Sharing out the kinetic energy in H₆⁵⁺ as a piece of the simple cubic lattice

Nuclei 1–6, each of charge 1, are fixed at (0,1,0), (0,1,1), (1,0,1), (1,1,1), (1,2,1) and (2,1,1), in units of 1.2. An electron in ℝ³, at distances r₁, …, r₆ from them, has H = −½Δ − 1/r₁ − … − 1/r₆ in atomic units. How well do fragments of fewer than 6 nuclei bound its ground energy E from below?

Bounds are rounded outwards (lower ones down, upper ones up). Gaps, and the percentages of them closed, come from the printed bounds.

The point group Cs makes the sites within {3,5} equivalent. The distances are
site | to 1 | to 2 | to 3 | to 4 | to 5 | to 6
1 | 0 | 1.2 | 2.08 | 1.70 | 2.08 | 2.68
2 | 1.2 | 0 | 1.70 | 1.2 | 1.70 | 2.4
3 | 2.08 | 1.70 | 0 | 1.2 | 2.4 | 1.70
4 | 1.70 | 1.2 | 1.2 | 0 | 1.2 | 1.2
6 | 2.68 | 2.4 | 1.70 | 1.2 | 1.70 | 0

If H is an average of Hamiltonians with charges on fewer sites, E is at least the average of their ground energies, since H's ground state is a trial state for each of these fragments. If each fragment's weight is shared among its images under Cs, it's enough to match the total charges 1 on {1}, 1 on {2}, 2 on {3,5}, 1 on {4} and 1 on {6}. Single atoms do best with charge 6 each and the weights 1/6, 1/6, 1/3, 1/6 and 1/6, which gives E ≥ −18. For more sites, a search with linear programs picks weights, and charges in steps of 0.5. Beyond pairs it skips some sets of sites, favouring the most spread out. Pairs are certified in spheroidal coordinates, larger fragments by Birman–Schwinger.

With nearest-neighbour pairs:
−½Δ − 4/r₁ − 4/r₂ (sites 1.2 apart) ≥ −11.781, weight 1/4
−½Δ − 4/r₃ − 1.5/r₄ (sites 1.2 apart) ≥ −9.263, weight 1/2
−½Δ − 1/r₄ − 4/r₆ (sites 1.2 apart) ≥ −8.839, weight 1/4
The charges add up: (1/4)(4) = 1 on {1}; (1/4)(4) = 1 on {2}; (1/2)(4) = 2 on {3,5}; (1/2)(1.5) + (1/4)(1) = 1 on {4}; (1/4)(4) = 1 on {6}. So E ≥ −(1/4)(11.781) − (1/2)(9.263) − (1/4)(8.839) ≥ −9.787.

With all pairs:
−½Δ − 3/r₁ − 3/r₄ (sites 1.70 apart) ≥ −6.475, weight 1/3
−½Δ − 3/r₂ − 3/r₆ (sites 2.4 apart) ≥ −5.794, weight 1/3
−½Δ − 3/r₃ − 3/r₅ (sites 2.4 apart) ≥ −5.794, weight 1/3
The charges add up: (1/3)(3) = 1 on {1}; (1/3)(3) = 1 on {2}; (1/3)(6) = 2 on {3,5}; (1/3)(3) = 1 on {4}; (1/3)(3) = 1 on {6}. So E ≥ −(1/3)(6.475) − (1/3)(5.794) − (1/3)(5.794) ≥ −6.021.

With triples:
−½Δ − 2/r₁ − 1.5/r₃ − 2/r₄ (sites 2.08, 1.70, 1.2 apart) ≥ −4.634, weight 1/32
−½Δ − 2.5/r₁ − 2/r₄ − 2/r₆ (sites 1.70, 2.68, 1.2 apart) ≥ −5.413, weight 3/8
−½Δ − 1.5/r₂ − 2/r₃ − 2/r₅ (sites 1.70, 1.70, 2.4 apart) ≥ −4.027, weight 3/8
−½Δ − 2/r₂ − 2/r₃ − 2/r₅ ≥ −4.613, weight 1/64
−½Δ − 2/r₂ − 2.5/r₃ − 2.5/r₅ ≥ −5.626, weight 5/64
−½Δ − 2/r₂ − 1.5/r₄ − 2/r₆ (sites 1.2, 2.4, 1.2 apart) ≥ −4.639, weight 1/8
The charges add up: (1/32)(2) + (3/8)(2.5) = 1 on {1}; (3/8)(1.5) + (1/64)(2) + (5/64)(2) + (1/8)(2) = 1 on {2}; (1/32)(1.5) + (3/8)(4) + (1/64)(4) + (5/64)(5) = 2 on {3,5}; (1/32)(2) + (3/8)(2) + (1/8)(1.5) = 1 on {4}; (3/8)(2) + (1/8)(2) = 1 on {6}. So E ≥ −(1/32)(4.634) − (3/8)(5.413) − (3/8)(4.027) − (1/64)(4.613) − (5/64)(5.626) − (1/8)(4.639) ≥ −4.777.

With quadruples:
−½Δ − 1/r₁ − 1.5/r₂ − 1.5/r₄ − 1.5/r₆ (sites 1.2, 1.70, 2.68, 1.2, 2.4, 1.2 apart) ≥ −4.297, weight 1/3
−½Δ − 2/r₁ − 1.5/r₃ − 1.5/r₄ − 1.5/r₅ (sites 2.08, 1.70, 2.08, 1.2, 2.4, 1.2 apart) ≥ −4.921, weight 1/3
−½Δ − 1.5/r₂ − 1.5/r₃ − 1.5/r₅ − 1.5/r₆ (sites 1.70, 1.70, 2.4, 2.4, 1.70, 1.70 apart) ≥ −4.051, weight 1/3
The charges add up: (1/3)(1) + (1/3)(2) = 1 on {1}; (1/3)(1.5) + (1/3)(1.5) = 1 on {2}; (1/3)(3) + (1/3)(3) = 2 on {3,5}; (1/3)(1.5) + (1/3)(1.5) = 1 on {4}; (1/3)(1.5) + (1/3)(1.5) = 1 on {6}. So E ≥ −(1/3)(4.297) − (1/3)(4.921) − (1/3)(4.051) ≥ −4.423.

All 6 nuclei together, with 10 Sturmian shells each, give −4.2113 ≤ E ≤ −4.2054 in 2.4 s. Gaps are measured from −4.2054.
fragments | site sets tried | lower | gap/(−E) | previous gap closed | added time
atoms | 5 | −18 | 328% | – | –
nearest-neighbour pairs | 4 | −9.787 | 133% | 60% | 0.3 s
all pairs | 11 | −6.021 | 43% | 67% | 0.3 s
triples | 9 | −4.777 | 14% | 69% | 19 s
quadruples | 7 | −4.423 | 5.2% | 62% | 21 s

By weight, the chosen pairs are 2.17 apart, against 1.74 over all 15 pairs. Searching again without one pair and its equivalents takes −6.021 to −6.450 for {3,5}, −6.319 for {1,4} and −6.319 for {2,6}. The pair bound lets each fragment choose its own state, with these uncertified moments:
state | ⟨−½Δ⟩ | ⟨1/r⟩ at 1 | ⟨1/r⟩ at 2 | ⟨1/r⟩ at 3,5 | ⟨1/r⟩ at 4 | ⟨1/r⟩ at 6
{1,4}, charges 3, 3 | 3.99 | 1.74 | – | – | 1.74 | –
{2,6}, charges 3, 3 | 4.30 | – | 1.68 | – | – | 1.68
{3,5}, charges 3, 3 | 4.30 | – | – | 1.68 | – | –
all 6 | 1.1 | 0.685 | 0.943 | 0.801 | 1.36 | 0.730
On average they pay 4.20 of kinetic energy for 10.2 of attraction, where the real state pays 1.1 for 5.3.

The nuclei repel by at least 9.281, so the −6.021 from all pairs, unlike the atoms' bound, puts this geometry above −0.5, the energy of hydrogen and 5 distant bare nuclei.